Bottom of the lowest band, from local energies, in a tetragonal lattice with space group P4/mmm

A particle in the infinite continuum has H = −∇² + V, where

V = C₁ − C₂
C₁ = cos x + cos y
C₂ = cos x cos z + cos y cos z

The coordinates are the phases bᵢ·r of the cell's reciprocal basis, so ∇² = ∂x² + ∂y² + 1.5∂z², with energies in units of ħ²b₁²/2m. Reciprocal vectors G = (h, j, l) have integer entries, and |G|² = h² + j² + 1.5l². Bound the least energy E₀, which is measured from V's mean.

Bounds are rounded outwards (lower ones down, upper ones up). Percentages come from the printed numbers.

Term by term, V ≥ v = −(1×2 + 1×2) = −4. To improve on E₀ ≥ −4, write H = (∇ + ∇S)†·(∇ + ∇S) + ε, with S real and periodic. Here ε = V + ∇²S − |∇S|² is the local energy of exp(−S). The first term is nonnegative and annihilates exp(−S), so min ε ≤ E₀ ≤ max ε (Barta).

Build S from C₁ and C₂. Each symmetrized wave C below has −∇²C = tC, so its coefficient in ∇Cᵢ·∇Cⱼ is that in CᵢCⱼ times (tᵢ + tⱼ − t)/2.

wave | t | size at most
C₁ | 1 | 2
C₂ | 2.5 | 2
C₃ = cos z | 1.5 | 1
C₄ = cos x cos y | 2 | 1
C₅ = cos x cos y cos z | 3.5 | 1
C₆ = cos 2x + cos 2y | 4 | 2
C₇ = cos 2x cos z + cos 2y cos z | 5.5 | 2
C₈ = cos 2z | 6 | 1
C₉ = cos x cos y cos 2z | 8 | 1
C₁₀ = cos 2x cos 2z + cos 2y cos 2z | 10 | 2

C₁² = 1 + 2 C₄ + (1/2) C₆, so |∇C₁|² = 1 − (1/2) C₆
C₁C₂ = C₃ + 2 C₅ + (1/2) C₇, so ∇C₁·∇C₂ = C₃ − (1/2) C₇
C₂² = 1/2 + C₄ + (1/4) C₆ + (1/2) C₈ + C₉ + (1/4) C₁₀, so |∇C₂|² = 5/4 + (3/2) C₄ + (1/8) C₆ − (1/4) C₈ − (3/2) C₉ − (5/8) C₁₀

For S = s₁C₁ + s₂C₂, ε has mean −s₁² − 1.25 s₂², and its terms include C₁ times 1 − s₁ and C₂ times −1 − 2.5 s₂.

The coefficients 1 and −0.4 would make ∇²S cancel V. Tuned for a term-by-term estimate, S = 0.19 C₁ − 0.38 C₂ gives
ε = −0.2166 + 0.81 C₁ − 0.05 C₂ + 0.1444 C₃ − 0.2166 C₄ − 0.0722 C₇ + 0.0361 C₈ + 0.2166 C₉ + 0.09025 C₁₀.
The waves add up to at most 2.659 in size, so E₀ ≥ −2.88.

Tuned for the true minimum, S = 0.49 C₁ − 0.32 C₂ gives
ε = −0.3681 + 0.51 C₁ − 0.2 C₂ + 0.3136 C₃ − 0.1536 C₄ + 0.10725 C₆ − 0.1568 C₇ + 0.0256 C₈ + 0.1536 C₉ + 0.064 C₁₀.
At (π, π, π/2), ε ≈ −1.63, and subdivision proves −1.70 ≤ ε ≤ 1.5 everywhere.

Since min ε is concave in S, it can be maximized numerically, and then proved by subdivision. The listed waves join S in order of their terms' sizes in the last ε above. The shortfall is measured from the upper end of −1.24062 ≤ E₀ ≤ −1.24061, which Ritz's method and a Schur complement give in 831 fully symmetric functions (the ground state is positive, so it has that symmetry).

waves in S | rounded coefficients of C₁, C₂ | E₀ ≥ | relative shortfall | time
C₁ and C₂ | 0.49, −0.31 | −1.70 | 37% | 39 ms
+ C₃, C₇ | 0.73, −0.31 | −1.45 | 17% | 0.1 s
+ C₄, C₆, C₉ | 0.80, −0.23 | −1.39 | 12% | 0.5 s
+ C₅, C₈, C₁₀ | 0.81, −0.23 | −1.341 | 8.1% | 1.1 s
+ 10 more from the previous row's ε | 0.91, −0.26 | −1.274 | 2.7% | 0.9 s
+ 20 more from the previous row's ε | 0.96, −0.30 | −1.2468 | 0.50% | 2.1 s

The dual of the first row minimizes the energy over densities subject only to the uncertainty relation ⟨−∇²⟩ ≥ (1/4) ⟨C₁⟩²/⟨1 − (1/2) C₆⟩ and those for other mixtures of C₁ and C₂. These means are uncertified:

mean of | relaxed density | ground state
C₁ | −1.4 | −1.4
C₂ | 1.0 | 0.8
−∇² | 0.75 | 1.0

Second-order perturbation theory gives −1²×1/1 − 1²×(1/2)/2.5 ≈ −1.200, which is provably too high, by about 3.3% of |E₀|.